Temple's inequality by Wick ordering in two dimensions

(a) A particle in two dimensions has H = −∇² + V with V = y⁴/10 + 4x² + xy/5 + y² (ħ²/2m = 1). E₀ is its lowest energy. Enclose E₀ from the mean and variance of H in a Gaussian.
(b) As in (a), with V = y⁴/2 + 4x² + xy/5 + y².
(c) As in (a), with V = y⁴ + 4x² + xy/5 + y².

Bounds are rounded outwards (lower ones down, upper ones up), and energy variances are rounded up. Gaps and percentages come from the rounded numbers as printed.

(a) The ground state is unchanged by every reversal of coordinates that keeps V; let E₁ be the next such level. With V₀ = 49x²/16 + 25y²/16,
  V − V₀ = (1/10)(y² − 23/8)² + (15/16)(x + 8y/75)² + 11y²/6000 − 529/640
V₀'s first such excited state is the one that grows as y² times its Gaussian, at 7/4 + 5/4 + 5/2 + 5/2 = 8, so E₁ ≥ 8 − 529/640 > 71/10 = ρ. If E₁ ≥ ρ, then (H − E₀)(H − ρ) ≥ 0, so a state of mean energy η < ρ and variance σ² gives Temple's bounds η − σ²/(ρ − η) ≤ E₀ ≤ η.

If a Gaussian φ² gives x the variance α, the Wick powers :x²: = x² − α, :x³: = x³ − 3αx and :x⁴: = x⁴ − 6αx² + 3α² are orthogonal, with ⟨(:xⁿ:)²⟩ = n!αⁿ. Mixed powers are their products. In them, the constant term of Hφ/φ is η and the rest gives σ².

Take φ = e^(−x² − y²/2), with variances (1/4, 1/2). Then
  Hφ/φ = y⁴/10 + xy/5 + 3
    = (1/10):y⁴: + (1/5):xy: + (3/10):y²: + 123/40
  σ² = (1/10)²(3/2) + (1/5)²(1/8) + (3/10)²(1/2) ≤ 0.065
with 69% of that from :y²:. So η = 123/40 and E₀ ≥ 123/40 − 0.065/(71/10 − 123/40) = 19699/6440 > 3.0588.

Take φ = e^(−x² − 7y²/12), with variances (1/4, 3/7). Then
  Hφ/φ = y⁴/10 + xy/5 − 13y²/36 + 19/6
    = (1/10):y⁴: + (1/5):xy: − (131/1260):y²: + 9017/2940
  σ² = (1/10)²(1944/2401) + (1/5)²(3/28) + (131/1260)²(18/49) ≤ 0.0164
with 49% of that from :y⁴:. So η = 9017/2940 and E₀ ≥ 9017/2940 − 0.0164/(71/10 − 9017/2940) > 3.0629.

So 3.0629 ≤ E₀ ≤ 3.0671, a gap of 0.14% of the zero-point energy. Numerically (uncertified) E₀ ≈ 3.06457. On the same scale the lower bounds 3.0588 and 3.0629 miss it by 0.19% and 0.054%, and the upper bounds 3.0750 and 3.0671 by 0.34% and 0.083%.

(b) With V₀ = 9x²/4 + 9y²/4,
  V − V₀ = (1/2)(y² − 3/2)² + (7/4)(x + 2y/35)² + 171y²/700 − 9/8
V₀'s first such excited state is the one that grows as x² times its Gaussian, at 3/2 + 3/2 + 3 + 3 = 9, so E₁ ≥ 9 − 9/8 = 63/8 = ρ.

Take φ = e^(−x² − 3y²/4), with variances (1/4, 1/3). Then
  Hφ/φ = y⁴/2 + xy/5 − 5y²/4 + 7/2
    = (1/2):y⁴: + (1/5):xy: − (1/4):y²: + 13/4
  σ² = (1/2)²(8/27) + (1/5)²(1/12) + (1/4)²(2/9) ≤ 0.0913
with 81% of that from :y⁴:. So η = 13/4 and E₀ ≥ 13/4 − 0.0913/(63/8 − 13/4) > 3.2302.

So 3.2302 ≤ E₀ ≤ 3.2500, a gap of 0.61% of the zero-point energy. Numerically (uncertified) E₀ ≈ 3.24133. On the same scale the lower bound misses it by 0.34%, and the upper by 0.27%.

(c) With V₀ = 25x²/9 + 25y²/9,
  V − V₀ = (y² − 19/18)² + (11/9)(x + 9y/110)² + 1073y²/3300 − 361/324
V₀'s first such excited state is the one that grows as x² times its Gaussian, at 5/3 + 5/3 + 10/3 + 10/3 = 10, so E₁ ≥ 10 − 361/324 > 44/5 = ρ.

Take φ = e^(−x² − y²), with variances (1/4, 1/4). Then
  Hφ/φ = y⁴ + xy/5 − 3y² + 4
    = :y⁴: + (1/5):xy: − (3/2):y²: + 55/16
  σ² = (3/32) + (1/5)²(1/16) + (3/2)²(1/8) ≤ 0.378
with 74% of that from :y²:. So η = 55/16 and E₀ ≥ 55/16 − 0.378/(44/5 − 55/16) > 3.367.

Take φ = e^(−x² − 5y²/6), with variances (1/4, 3/10). Then
  Hφ/φ = y⁴ + xy/5 − 16y²/9 + 11/3
    = :y⁴: + (1/5):xy: + (1/45):y²: + 1021/300
  σ² = (243/1250) + (1/5)²(3/40) + (1/45)²(9/50) ≤ 0.198
with 98% of that from :y⁴:. So η = 1021/300 and E₀ ≥ 1021/300 − 0.198/(44/5 − 1021/300) > 3.366.

So 3.367 ≤ E₀ ≤ 3.404, a gap of 1.1% of the zero-point energy. Numerically (uncertified) E₀ ≈ 3.3919. On the same scale the lower bounds 3.367 and 3.366 miss it by 0.73% and 0.76%, and the upper bounds 3.438 and 3.404 by 1.4% and 0.36%.